A strict-correlation bound on the ground state of four electrons hopping on 9 sites of a triangular lattice

A finite lattice model has four spin-½ electrons, at most two per site. Along two unit vectors at 60°, the sites are A (3,0), B (1,1), C (2,1), D (3,1), E (0,2), F (1,2), G (2,2), H (0,3), J (1,3):

      A
   B C D
  E F G
   H J

The softened Coulomb pair energy 200/√(r² + 1) is rounded to w = 141, 100, 89, 71, 63 at squared distances r² = 1, 3, 4, 7, 9. A pair on one site has w = 200. With n_i counting the particles on site i, the Hamiltonian is Ĥ = T + W, where W is the total repulsion and T hops with amplitude −t = −30 along the bonds AC, AD, BC, BE, BF, CD, CF, CG, DG, EF, EH, FG, FH, FJ, GJ, HJ. E₀ is its lowest eigenvalue.

Bounds are rounded outwards (lower ones down, upper ones up). Gaps come from the printed numbers.

The pair energies are
    A   B   C   D   E   F   G   H   J
A 200 100 141 141  71  89 100  63  71
B     200 141  89 141 141 100 100  89
C         200 141 100 141 141  89 100
D             200  71 100 141  71  89
E                 200 141  89 141 100
F                     200 141 141 141
G                         200 100 141
H                             200 141
J                                 200

Upper bounds. Without hopping, the best configuration (list of occupied sites) is ADEJ, with repulsion 141 + 71 + 71 + 71 + 89 + 100 = 543, so E₀ ≤ 543. A trial vector from diagonalizing 1296 states of least |S_z| gives E₀ ≤ 307.51, with ⟨n⟩ = A 0.74, B 0.19, C 0.37, D 0.65, E 0.53, F 0.35, G 0.26, H 0.60, J 0.33 (rounding makes them total 4.02). Gaps are relative to the 235.49 that hopping gains.

Lower bounds. For any potential u, Ĥ = (T + Σ u_i n_i) + (W − Σ u_i n_i). The first part describes free fermions, and is at least the sum of its lowest filled levels, which are rounded down here. The second is classical, and is at least its minimum over the 414 configurations.
1. Take u = 0. The filled levels sum to −2·116.53 − 2·61.51 = −356.08. The classical minimum is 543, at ADEJ. So E₀ ≥ 186.92 (gap 51%).
2. Take the mean field of the trial occupations, Σ_{j≠i} w_ij ⟨n_j⟩ + 100⟨n_i⟩, rounded and shifted: u = (0, 49, 92, 27, 13, 94, 73, 8, 28). The filled levels sum to −2·66.74 − 2·36.35 = −206.18. The classical minimum is 563 − 130 = 433, at ABGH. So E₀ ≥ 226.82 (gap 34%).
3. Maximize over u, which is Kohn–Sham theory with the strictly correlated functional, and round: u = (4, 9, 65, 22, 10, 71, 42, 4, 0). The filled levels sum to −2·84.31 − 2·41.37 = −251.36. The classical minimum is 563 − 59 = 504, at ABGH (tied with ACEJ, ADFH, AEFG, AEGH and CDEJ). So E₀ ≥ 252.64 (gap 23%).

Before u is rounded, mixtures of the free ground states and of the classical minima share one density, A 0.69, B 0.24, C 0.39, D 0.64, E 0.43, F 0.35, G 0.28, H 0.59, J 0.39 (uncertified). The determinant of the filled levels is itself a trial state, with energy at most 322.0. The gap of 54.87 has two sources: the trial vector lies 10.73 above step 3's sum of levels and 44.14 above its classical minimum. Eight of the vector's likeliest configurations are
configuration | repulsion W | Σu | W − Σu above its minimum | probability
ADEH | 141 + 71 + 63 + 71 + 71 + 141 = 558 | 40 | 14 | 0.045
ADEJ | 141 + 71 + 71 + 71 + 89 + 100 = 543 | 36 | 3 | 0.037
ADFH | 141 + 89 + 63 + 100 + 71 + 141 = 605 | 101 | 0 | 0.035
ADEF | 141 + 71 + 89 + 71 + 100 + 141 = 613 | 107 | 2 | 0.028
ACEH | 141 + 71 + 63 + 100 + 89 + 141 = 605 | 83 | 18 | 0.025
CDEH | 141 + 100 + 89 + 71 + 71 + 141 = 613 | 101 | 8 | 0.024
AEGH | 71 + 100 + 63 + 89 + 141 + 100 = 564 | 60 | 0 | 0.024
ADHJ | 141 + 63 + 71 + 71 + 89 + 141 = 576 | 30 | 42 | 0.023

Changing the hopping, with u optimized anew and each gap relative to that hopping's gain:
t | E₀ ≥, with u = 0 | E₀ ≥, best u | E₀ ≤ | gap
3 | 507.3 | 528.33 | 539.86 | 367%
8 | 448.0 | 486.76 | 517.81 | 123%
30 | 186.9 | 252.64 | 307.51 | 23%
80 | −406.6 | −325.77 | −264.36 | 7.6%
300 | −3017.7 | −2926.96 | −2863.58 | 1.9%